Temple and Schur bounds for Fe₄ as a square with coupled diagonals

All 4 sites are Fe³⁺ (s = 5/2). H = Σ J Sᵢ·Sⱼ over 6 bonds (model values, cm⁻¹):
J = 24 on 1–4
J = 20 on 1–2, 2–3, 3–4
J = 11 on 1–3
J = 10 on 2–4
Bound E(S), the lowest energy of total spin S, and find the ground state's spin.

Bounds are rounded outwards (lower ones down, upper ones up), and the squared elements w and the terms of Schur's sum are rounded up. Errors and differences come from the printed numbers.

With S(…) summing spins, H is H₀ = 11 S₁·S₃ + 10 S₂·S₄ + 20 S(1,3)·S(2,4) plus V = 4 S₁·S₄. If S(1,3) and S(2,4) have spins a and b, H₀ has Kambe's levels ε = −4.5 a(a+1) − 5 b(b+1) + 10 S(S+1) − 183.75. Also 4 S₁·S₄ ≥ −4×(5/2)×(5/2 + 1) = −35.

By Weyl, a sector's nth level is at least its nth ε − 35; ρ is this bound for n = 2. Its first Kambe state has ⟨H⟩ = η ≥ E, where each bond of V adds J × projection factors × the dot product of the groups it joins. V's squared elements w to other states follow from 6j symbols, and only nonzero ones are listed. Temple gives E ≥ η − Σw/(ρ − η) if η < ρ. The Schur complement gives E ≥ L if L < ρ and Σ w/(ε − 35 − L) ≤ η − L.

S = 0, 6 multiplets: (a, b) = (5, 5) at ε = −468.75, (4, 4) at −373.75, (3, 3) at −297.75, (2, 2) at −240.75, …
  η = −468.75 + 4×(1/2)×(1/2)×(−30) = −498.75, and ρ = −408.75.
  To (4, 4) at −373.75: w = 4²×275/144 < 30.56
  Temple: E ≥ −498.75 − 30.56/90 ≥ −499.090.
  Schur: L = −499.089 works, as 30.56/90.339 ≤ 0.3383 ≤ 0.339.

S = 1, 15 multiplets: (a, b) = (5, 5) at ε = −448.75, (4, 5) at −403.75, (5, 4) at −398.75, (4, 4) at −353.75, …
  η = −448.75 + 4×(1/2)×(1/2)×(−29) = −477.75, and ρ = −438.75.
  To (4, 5) at −403.75: w = 4²×3/8 = 6
  To (5, 4) at −398.75: w = 4²×3/8 = 6
  To (4, 4) at −353.75: w = 4²×11/6 < 29.34
  Temple: E ≥ −477.75 − 41.34/39 ≥ −478.810.
  Schur: L = −478.364 works, as 6/39.614 + 6/44.614 + 29.34/89.614 ≤ 0.1515 + 0.1345 + 0.3275 = 0.6135 ≤ 0.614.

Diagonalization certifies −499.04170 ≤ E(0) ≤ −499.04169. Errors from that upper end, relative to η − E ≈ −498.75 + 499.04169 = 0.29169, with Schur and Ritz keeping the lowest Kambe states exactly:
  Weyl: ≥ −503.75 (1614%)
  Temple: ≥ −499.090 (17%)
  1 state: ≥ −499.089 (16%), ≤ −498.75 (100%)
  2 states: ≥ −499.04190 (0.072%), ≤ −499.0402 (0.51%)
  3 states: ≥ −499.04170 (<0.01%), ≤ −499.04168 (<0.01%)
Second-order perturbation theory, −498.75 − 30.56/95 ≈ −499.072, is too low by 10% of η − E.

For other spins Weyl gives E(2) ≥ −443.75 from (5, 5), E(3) ≥ −383.75 from (5, 5), E(4) ≥ −303.75 from (5, 5), and no less for the rest. So S = 0 is lowest, by between −478.364 + 499.04169 = 20.67769 and −477.75 + 499.0417 = 21.2917 cm⁻¹.